Bound states of a network with six attractive vertices and four leads

The wires are AB, AD, BE, DJ, GI of length 1; BC, DF, EG, EH, GJ, HI of length 2. Half-infinite leads start at A, C, E and H. A continuous ψ has the energy ∫ψ′² + Σαψ(vertex)², with α = −3/2 at A and C; α = −1/2 at B, H, I and J; α = 0 at D, E, F and G. Count the levels λ = −κ² below the continuum, and bound them.

Bounds on λ and κ are rounded outwards (lower ones down, upper ones up), and for the supersolution κ coth κℓ is rounded down and κ/sinh κℓ up. Percentages and factors come from the printed bounds, and are rounded up.

For given vertex values, named after the vertices, the least energy is approached with ψ linear on the wires and nearly constant on the leads:

A²/2 + 2B² − C² + 5D²/2 + 2E² + F²/2 + 2G² + H²/2 + I² + J² − 2AB − 2AD − BC − 2BE − DF − 2DJ − EG − EH − 2GI − GJ − HI
= −(C + B/2)² + (1/2)(F − D)² + (1/2)(A − 2B − 2D)² + (1/4)(B − 8D − 4E)² − 16(D + E/2 + J/16)² + (1/2)(H − E − I)² + (1/2)(I − E − 2G)² + (E − 3G/2 + J/2)² − (9/4)(G − J/9)² + (121/144)J².

With three negative squares, there are exactly three negative levels.

Cutting every wire at its midpoint lowers all levels, and forcing ψ = 0 at a vertex's neighbours raises the lowest. Either way, each attractive vertex is left at the centre of a star, whose κ solves one equation.

vertex | cut star | pinned star
A | κ[1 + 2 tanh(κ/2)] = 3/2, κ ≤ 0.838 | unbound: Σ1/ℓ = 2 ≥ 3/2
B | κ[2 tanh(κ/2) + tanh(κ)] = 1/2, κ ≤ 0.514 | unbound: Σ1/ℓ = 5/2 ≥ 1/2
C | κ[1 + tanh(κ)] = 3/2, κ ≤ 0.88 | κ[1 + coth(2κ)] = 3/2, κ ≥ 0.705
H | κ[1 + 2 tanh(κ)] = 1/2, κ ≤ 0.312 | unbound: Σ1/ℓ = 1 ≥ 1/2
I, J | κ[tanh(κ/2) + tanh(κ)] = 1/2, κ ≤ 0.602 | unbound: Σ1/ℓ = 3/2 ≥ 1/2

So −0.775 ≤ λ₁ ≤ −0.497.

For given vertex values, the least energy plus κ²∫ψ² is a quadratic form. Its matrix Q has the diagonal α + κ×(leads) + Σκ coth κℓ and the off-diagonals −κ/sinh κℓ. At κ = 0.75, (κ coth κℓ, κ/sinh κℓ) is (1.180, 0.913) for ℓ = 1; (0.828, 0.353) for ℓ = 2. Rounded down and applied to (9, 11, 50, 4, 4, 2, 2, 2, 2, 3), Q gives

A: 1.610×9 − 0.913×(11 + 4) = 0.795
B: 2.688×11 − 0.913×(9 + 4) − 0.353×50 = 0.049
C: 0.078×50 − 0.353×11 = 0.017
D: 3.188×4 − 0.913×(9 + 3) − 0.353×2 = 1.09
E: 3.586×4 − 0.913×11 − 0.353×(2 + 2) = 2.889
F: 0.828×2 − 0.353×4 = 0.244
G: 2.836×2 − 0.353×(4 + 3) − 0.913×2 = 1.375
H: 1.906×2 − 0.353×(4 + 2) = 1.694
I: 1.508×2 − 0.913×2 − 0.353×2 = 0.484
J: 1.508×3 − 0.913×4 − 0.353×2 = 0.166

Such a positive vector with no negative row (a supersolution) makes Q positive semidefinite, so λ₁ ≥ −0.5625. In general Q has one negative pivot for each level below −κ². Take the pivots from A to J.

At κ = 0.746 they are 1.60, 2.16, 0.014, 2.02, 0.931, 0.721, 2.69, 1.75, 1.10, 0.483, and at 0.745 the negative one is J's −1.6, so −0.5566 ≤ λ₁ ≤ −0.5550.
At κ = 0.44 they are 1.07, 1.37, −0.579, 1.45, 2.08, 0.479, 2.21, 1.09, 0.549, 0.0030, and at 0.439 the negative ones are C's −0.58 and J's −0.0070, so −0.19360 ≤ λ₂ ≤ −0.19272.
At κ = 0.15 they are 0.665, 0.537, −1.29, −1.65, 2.94, 0.564, 1.94, 0.578, 0.0023, 0.778, and at 0.149 the negative ones are C's −1.3, D's −1.7 and I's −0.00018, so −0.02250 ≤ λ₃ ≤ −0.02220.

Against those upper bounds, κ² of the deepest cut stars overstates the binding energies by at most 40%, a factor of 3.7 and a factor of 17, and the supersolution, with κ set just above the numerical ground state's, overstates the first by at most 1.4%.

With R the inverse of the zero-energy form's matrix, changing one α by −1/Rᵥᵥ makes that form singular, and a level passes through zero.

vertex | α | Rᵥᵥ | the count becomes
A | −3/2 | −182/121 | 2 for α ≥ −76/91 ≈ −0.835
B | −1/2 | 36/121 | 4 for α < −139/36 ≈ −3.86
C | −3/2 | −112/121 | 2 for α ≥ −47/112 ≈ −0.420
D | 0 | −6/121 | 2 for α ≥ 121/6 ≈ 20.2
E | 0 | 16/121 | 4 for α < −121/16 ≈ −7.56
F | 0 | 236/121 | 4 for α < −121/236 ≈ −0.513
G | 0 | −52/121 | 2 for α ≥ 121/52 ≈ 2.33
H | −1/2 | −348/121 | 2 for α ≥ −53/348 ≈ −0.152
I | −1/2 | −294/121 | 2 for α ≥ −13/147 ≈ −0.0884
J | −1/2 | 144/121 | 4 for α < −193/144 ≈ −1.34